An electron in a 135° sector with a harmonic potential: hypervirial bounds

In effective atomic units, H = −½∇² + 0.03125r² acts in the 2D continuum region r < 3, 0 < φ < 3π/4, with ψ = 0 at r = 3 and ψ = 0 on the flat part of the boundary. The wave function is regular at r = 0. Use moments of the density to locate E, the lowest level with the angular factor sin(4φ/3), and its force on the wall at r = R = 3, meaning −∂E/∂R at fixed potential. Levels are counted within that sector.

Bounds, including intermediate ones, are rounded outwards (lower ones down, upper ones up), and the e at which the search starts is rounded down. Gaps come from the printed numbers.

With r = 3x and e = 18E, u = √r × (radial function) obeys −u″ + Qu = eu, where Q = (55/36)/x² + (81/16)x². Let ∫u² dx = 1 and w = u′(1)². For g(0) = 0, the commutator with g∂ + ∂g gives ⟨Dg⟩ = g(1)w, where Dg = ½g‴ + 2(e − Q)g′ − Q′g. So
  g = x: w = 2e − (81/4)⟨x²⟩
  g = x²: w = 4e⟨x⟩ − (55/18)⟨1/x⟩ − (243/8)⟨x³⟩
  g = x³: w = 6e⟨x²⟩ − 28/9 − (81/2)⟨x⁴⟩
  g = x⁴: w = 8e⟨x³⟩ + (17/6)⟨x⟩ − (405/8)⟨x⁵⟩
  g = x⁵: w = 10e⟨x⁴⟩ + (160/9)⟨x²⟩ − (243/4)⟨x⁶⟩
  g = x⁶: w = 12e⟨x⁵⟩ + (805/18)⟨x³⟩ − (567/8)⟨x⁷⟩
  g = x⁷: w = 14e⟨x⁶⟩ + (260/3)⟨x⁴⟩ − 81⟨x⁸⟩
  g = x⁸: w = 16e⟨x⁷⟩ + (2639/18)⟨x⁵⟩ − (729/8)⟨x⁹⟩
If Dg > 0 inside and g(1) ≤ 0, the two sides have opposite signs, so no level has that e. Dg is linear in e, so checking two energies excludes all between. The windows below are placed knowing the levels, from local-energy bounds.

Since 0.03125r² ≥ 0, and the lowest level without it is at least 1.015, E ≥ 1.015. The search therefore starts at e = 18.

g = 8x − 61x² + 352x³ − 1068x⁴ + 1535x⁵ − 1026x⁶ + 260x⁷ has g(1) = 0 and
  x·Dg = e(16x − 244x² + 2112x³ − 8544x⁴ + 15350x⁵ − 12312x⁶ + 3640x⁷) + 3355/18 − (9856/9)x − 3026x² + (244142/9)x³ − (352257/8)x⁴ + (24832/3)x⁵ + (108135/2)x⁶ − (373005/4)x⁷ + (290871/4)x⁸ − 21060x⁹.
At e = 18 that is 3355/18 − (7264/9)x − 7418x² + (586286/9)x³ − (1582593/8)x⁴ + (853732/3)x⁵ − (335097/2)x⁶ − (110925/4)x⁷ + (290871/4)x⁸ − 21060x⁹, which stays above 0.65 on 0 < x < 1, coming closest near x = 0.29.
At e = 19 that is 3355/18 − (7120/9)x − 7662x² + (605294/9)x³ − (1650945/8)x⁴ + (899782/3)x⁵ − (359721/2)x⁶ − (96365/4)x⁷ + (290871/4)x⁸ − 21060x⁹, which stays above 0.36 on 0 < x < 1, coming closest near x = 0.57.
This excludes 18 ≤ e ≤ 19.

g = 5x + 16x³ + 259x⁴ − 1445x⁵ + 2471x⁶ − 1771x⁷ + 465x⁸ has g(1) = 0 and
  x·Dg = e(10x + 96x³ + 2072x⁴ − 14450x⁵ + 29652x⁶ − 24794x⁷ + 7440x⁸) − (448/9)x + (4403/6)x² − (928445/36)x³ + (1989155/18)x⁴ − (462404/3)x⁵ + (1321495/24)x⁶ + (351135/4)x⁷ − (1401057/8)x⁸ + 143451x⁹ − (338985/8)x¹⁰.
At e = 19 that is (1262/9)x + (4403/6)x² − (862781/36)x³ + (2697779/18)x⁴ − (1286054/3)x⁵ + (14842807/24)x⁶ − (1533209/4)x⁷ − (270177/8)x⁸ + 143451x⁹ − (338985/8)x¹⁰, which stays above 1.9x on 0 < x < 1, coming closest near x = 0.28.
At e = 19.5 that is (1307/9)x + (4403/6)x² − (861053/36)x³ + (2716427/18)x⁴ − (1307729/3)x⁵ + (15198631/24)x⁶ − (1582797/4)x⁷ − (240417/8)x⁸ + 143451x⁹ − (338985/8)x¹⁰, which stays above 0.26x on 0 < x < 1, coming closest near x = 0.56.
This excludes 19 ≤ e ≤ 19.5.

g = x − x² − 27x³ − 80x⁴ + 695x⁵ − 1323x⁶ + 1014x⁷ − 279x⁸ has g(1) = 0 and
  x·Dg = e(2x − 4x² − 162x³ − 640x⁴ + 6950x⁵ − 15876x⁶ + 14196x⁷ − 4464x⁸) + 55/18 + 84x − (680/3)x² + (444071/36)x³ − (473097/8)x⁴ + (177947/2)x⁵ − (73709/2)x⁶ − (168885/4)x⁷ + (750141/8)x⁸ − 82134x⁹ + (203391/8)x¹⁰.
At e = 30 that is 55/18 + 144x − (1040/3)x² + (269111/36)x³ − (626697/8)x⁴ + (594947/2)x⁵ − (1026269/2)x⁶ + (1534635/4)x⁷ − (321219/8)x⁸ − 82134x⁹ + (203391/8)x¹⁰, which stays above 0.83 on 0 < x < 1, coming closest near x = 0.70.
At e = 37 that is 55/18 + 158x − (1124/3)x² + (228287/36)x³ − (662537/8)x⁴ + (692247/2)x⁵ − (1248533/2)x⁶ + (1932123/4)x⁷ − (571203/8)x⁸ − 82134x⁹ + (203391/8)x¹⁰, which stays above 0.73 on 0 < x < 1, coming closest near x = 0.34.
This excludes 30 ≤ e ≤ 37.

Local-energy bounds show that the lowest level is the only one between e = 19.5 and 30, with the next Δ ≈ 37.8 higher. For each degree of g, linear programs extend chains of excluded windows inwards from those two values until the steps become small, each aimed part of the way to the known level and checked exactly. On what is left, any g with g(1) = 1 puts w between the extremes of Dg.
degree | new windows | e ≥ | e ≤ | gap/Δ | w ≥ | w ≤ | seconds
4 | 0 | 19 | 30 | 0.29 | 31 | 53 | 0.06
6 | 0 | 19 | 30 | 0.29 | 31 | 53 | 0.08
8 | 10 | 19.6 | 21.0 | 0.037 | 32.2 | 34.8 | 0.3
10 | 15 | 20.02 | 20.13 | 0.0029 | 32.90 | 33.11 | 0.5
12 | 14 | 20.0851 | 20.0920 | 1.8e-4 | 33.022 | 33.036 | 0.6
14 | 15 | 20.08731 | 20.08769 | 1.0e-5 | 33.02688 | 33.02762 | 0.8
The best of these give 1.115961 ≤ E ≤ 1.115983, and the force w/(2R³) = w/54 lies between 0.611608 and 0.611623.

The eigenfunction has e ≈ 20.09, ⟨x⟩ ≈ 0.5720 and ⟨x²⟩ ≈ 0.3530 (uncertified), so the first relation reads w ≈ 40.18 − 7.15 ≈ 33.0.